Exact dimer ground states of the spin-2 sawtooth chain

Each cell n ∈ ℤ has spins aₙ and bₙ of length 2 (ħ = 1), in that order. With Tₙ = aₙ + bₙ,

H = D + λV, D = Σₙ 0.5 Tₙ², V = Σₙ aₙ₊₁·Tₙ.

Singlets on these dimers have energy 0. Bracket the range −λ₋ ≤ λ ≤ λ₊ in which no state is lower.

Bounds are rounded outwards (lower ones down, upper ones up). Percentages come from the printed bounds.

If C is a spin, or a sum of spins, outside a dimer of total spin T, and has length at most ℓ, then −r T²/2 ≤ C·T ≤ ℓ T²/2, with r = 1 for ℓ = ½ and ℓ + 1 otherwise, the triplet being the worst case. H ≥ 0 as long as each dimer's term in D pays for its terms in λV.

For λ > 0, the terms of V, grouped by dimer, obey aₙ₊₁·Tₙ ≥ −3 Tₙ²/2, so λ₊ ≥ 1/3. H is also the sum of the translates of

(5/12) T₁² + (1/12) T₂² + λ[a₂·T₁],

which on a₁…b₂ first turns negative at |λ| = 0.3452 for total spin 1, 0.4954 for 2, 0.6897 for 3 and 0.8818 for 4 (and no sooner for any other), so λ₊ ≥ 0.345.

Any state with ⟨λV⟩ < 0 wins once |λ| > ⟨D⟩/|⟨V⟩|. Trial states that gained little or nothing are left out. As a product state that repeats every cell, couple b₁ with a₂ to a singlet, so that ⟨b₁·a₂⟩ = −6. Per cell this has ⟨D⟩ = 6 and ⟨V⟩ = −6, so λ₊ ≤ 1. The best state of a finite run, with singlets elsewhere, gives λ₊ ≤ 0.6093 on a₁…b₂ (total spin 1) and 0.5046 on a₁…b₃ (1). Matrix-product states of bond dimension χ give λ₊ ≤ 0.7456/1.5990 ≤ 0.4663 (χ = 8) and 0.6668/1.4891 ≤ 0.4478 (χ = 16). Sharing each term among its copies in a cluster, equally or optimally, gives these lower bounds on λ₊:

best cluster tried of each length | equal shares | optimized | short of 0.4478 by | time
a₁b₁a₂ | 0.333 | 0.333 | 26% | 0.03 s
a₁…b₂ | 0.304 | 0.345 | 23% | 0.06 s
a₁…a₃ | 0.333 | 0.408 | 8.9% | 0.2 s
a₁…b₃ | 0.336 | 0.409 | 8.7% | 5 s

So 0.409 ≤ λ₊ ≤ 0.4478. The lower bound comes from the row a₁…b₃, and the upper from the state with χ = 16, by separate certificates that are not printed.

For λ < 0, the terms of −V, grouped by dimer, obey −aₙ₊₁·Tₙ ≥ −2 Tₙ²/2, so λ₋ ≥ 1/2.

As a product state that repeats every cell, point a₁, b₁ up. Per cell this has ⟨D⟩ = 10 and ⟨V⟩ = 8, so λ₋ ≤ 5/4. Finite runs give λ₋ ≤ 0.7387 on a₁…b₂ (total spin 1) and 0.6224 on a₁…b₃ (1). Matrix-product states give λ₋ ≤ 0.8050/1.3510 ≤ 0.5959 (χ = 8), 0.55722/0.95847 ≤ 0.5814 (χ = 16) and 0.57311/0.99026 ≤ 0.5788 (χ = 32). Clusters give these lower bounds on λ₋:

best cluster tried of each length | equal shares | optimized | short of 0.5788 by | time
a₁b₁a₂ | 0.4999 | 0.4999 | 14% | 0.02 s
b₁…a₃ | 0.4999 | 0.4999 | 14% | 0.02 s
a₁…a₃ | 0.4999 | 0.525 | 9.3% | 0.1 s
a₁…b₃ | 0.414 | 0.525 | 9.3% | 4 s

So 0.525 ≤ λ₋ ≤ 0.5788. The lower bound comes from the row a₁…a₃, and the upper from the state with χ = 32, by separate certificates that are not printed.